Completing the square for a quadratic-plus-quartic potential in two dimensions

(a) A particle in two dimensions has H = −∇² + V with V = r⁴/2 − r² (ħ²/2m = 1). E₀ is its lowest energy with angular momentum ℓ = 1. Bound E₀ from below by factorizing H, and from above by a trial state.
(b) As in (a), with V = r⁴/2 − 2r².
(c) As in (a), with V = r⁴/2 − 9r².

Bounds are rounded outwards (lower ones down, upper ones up). Gaps, and the percentages by which bounds miss, come from the rounded numbers as printed.

(a) Writing ψ = re^(iθ)f(r) makes f a radial function in 4 dimensions, with ∇²f = f″ + 3f′/r and weight r³.

For real W(r), integrating ‖f′ + Wf‖² by parts gives H = A†A + U, with A = d/dr + W and U = V + div W − W², where div W = W′ + 3W/r (it is enough to treat f that vanish near r = 0). As A†A ≥ 0, E₀ ≥ inf U, and a number lies under U if the difference can be written with no negative term.

With W = ar, U = r⁴/2 − (a² + 1)r² + 4a, and inf U is largest near a = 1.00. For W = r,
  div W = 4 and W² = r²
  U = r⁴/2 − 2r² + 4
  U − 2 = r⁴/2 − 2r² + 2 = (1/2)(r² − 2)² ≥ 0
so E₀ ≥ 2.

Upper bound. The mean energy of any trial state is at least E₀. The state f = e^(−ar²/2) has ⟨rⁿ⁺²⟩/⟨rⁿ⟩ = (n + 4)/(2a), and kinetic energy 2a. So ⟨H⟩ = 2a + 3/a² − 2/a, which has a minimum near a = 1.21, and a = 4/3 gives E₀ ≤ 8/3 + 27/16 − 3/2 = 137/48 < 2.8542.

A more flexible state does better. Take f = (1 + 3r²/4)φ with φ = e^(−7r²/8), so that f′/φ = −21r³/16 − r/4. Averaging over the normalized φ², ⟨rⁿ⁺²⟩/⟨rⁿ⟩ = 2(n + 4)/7, so ⟨r²⟩ = 8/7, ⟨r⁴⟩ = 96/49, ⟨r⁶⟩ = 1536/343 and ⟨r⁸⟩ = 30720/2401. Then
  norm = ⟨9r⁴/16 + 3r²/2 + 1⟩ = 54/49 + 12/7 + 1 = 187/49
  kinetic = ⟨441r⁶/256 + 21r⁴/32 + r²/16⟩ = 54/7 + 9/7 + 1/14 = 127/14
  potential = ⟨9r⁸/32 + 3r⁶/16 − r⁴ − r²⟩ = 8640/2401 + 288/343 − 96/49 − 8/7 = 3208/2401
and E₀ ≤ (127/14 + 3208/2401)/(187/49) = 49977/18326 < 2.7272.

So 2.0000 ≤ E₀ ≤ 2.7272, a gap of 23% of the height above the bottom of the well (3.22). Numerically (uncertified) E₀ ≈ 2.71862. On the same scale the lower bound misses it by 22%, and the upper bounds 2.8542 and 2.7272 by 4.2% and 0.27%. In the numerical state, ⟨A†A⟩ makes up 16% of E₀ − 2 and ⟨U − 2⟩ the other 84%.

(b) With W = ar², U = (1/2 − a²)r⁴ − 2r² + 5ar, and inf U is largest near a = 0.611. For W = r²/2,
  div W = 5r/2 and W² = r⁴/4
  U = r⁴/4 − 2r² + 5r/2
  U = (1/4)r²(r − 2)² + r(r − 3/2)² + r/4 ≥ 0
so E₀ ≥ 0.

Upper bound. The state f = e^(−ar²/2) has ⟨rⁿ⁺²⟩/⟨rⁿ⟩ = (n + 4)/(2a), and kinetic energy 2a. So ⟨H⟩ = 2a + 3/a² − 4/a, which has a minimum near a = 1.00, and a = 1 gives E₀ ≤ 2 + 3 − 4 = 1.

A more flexible state does better. Take f = (1 + r²)φ with φ = e^(−3r²/4), so that f′/φ = r/2 − 3r³/2. Averaging over the normalized φ², ⟨rⁿ⁺²⟩/⟨rⁿ⟩ = (n + 4)/3, so ⟨r²⟩ = 4/3, ⟨r⁴⟩ = 8/3, ⟨r⁶⟩ = 64/9 and ⟨r⁸⟩ = 640/27. Then
  norm = ⟨r⁴ + 2r² + 1⟩ = 8/3 + 8/3 + 1 = 19/3
  kinetic = ⟨9r⁶/4 − 3r⁴/2 + r²/4⟩ = 16 − 4 + 1/3 = 37/3
  potential = ⟨r⁸/2 − r⁶ − 7r⁴/2 − 2r²⟩ = 320/27 − 64/9 − 28/3 − 8/3 = −196/27
and E₀ ≤ (37/3 − 196/27)/(19/3) = 137/171 < 0.802.

So 0.000 ≤ E₀ ≤ 0.802, a gap of 29% of the height above the bottom of the well (2.77). Numerically (uncertified) E₀ ≈ 0.7748. On the same scale the lower bound misses it by 28%, and the upper bounds 1.000 and 0.802 by 8.1% and 0.98%. In the numerical state, ⟨A†A⟩ makes up 3% of E₀ and ⟨U⟩ the other 97%.

(c) With W = ar², U = (1/2 − a²)r⁴ − 9r² + 5ar, and inf U is largest near a = 0.0914. For W = r²/6,
  div W = 5r/6 and W² = r⁴/36
  U = 17r⁴/36 − 9r² + 5r/6
  U + 1961/48 = 17r⁴/36 − 9r² + 5r/6 + 1961/48 = (r − 3)²(17r²/36 + 17r/6 + 7/4) + 2(r − 85/24)² + 5/288 ≥ 0
so E₀ ≥ −1961/48 > −40.86.

With W = br² + ar, U = (1/2 − b²)r⁴ − 2abr³ − (a² + 9)r² + 5br + 4a, and inf U is largest near a = −1.89 and b = 0.707. For W = 2r²/3 − 11r/6,
  div W = 10r/3 − 22/3 and W² = 4r⁴/9 − 22r³/9 + 121r²/36
  U = r⁴/18 + 22r³/9 − 445r²/36 + 10r/3 − 22/3
  U + 191/5 = (r − 3)²(r²/18 + 25r/9 + 8/9) + (35/12)(r − 14/5)² ≥ 0
so E₀ ≥ −191/5 = −38.2.

Upper bound. Take f = φ = r^(31/2) e^(−r²), so that f′/φ = 31/(2r) − 2r. Averaging over the normalized φ², ⟨rⁿ⁺²⟩/⟨rⁿ⟩ = (n + 35)/4, so ⟨1/r²⟩ = 4/33, ⟨r²⟩ = 35/4 and ⟨r⁴⟩ = 1295/16. Then
  kinetic = ⟨4r² − 62 + 961/(4r²)⟩ = 35 − 62 + 961/33 = 70/33
  potential = ⟨r⁴/2 − 9r²⟩ = 1295/32 − 315/4 = −1225/32
and E₀ ≤ 70/33 − 1225/32 = −38185/1056 < −36.16.

So −38.20 ≤ E₀ ≤ −36.16, a gap of 48% of the height above the bottom of the well (4.28). Numerically (uncertified) E₀ ≈ −36.224. On the same scale the lower bounds −40.86 and −38.20 miss it by 108% and 46%, and the upper by 1.5%. In the numerical state, and for the last W, ⟨A†A⟩ makes up 22% of E₀ + 191/5 and ⟨U + 191/5⟩ the other 78%.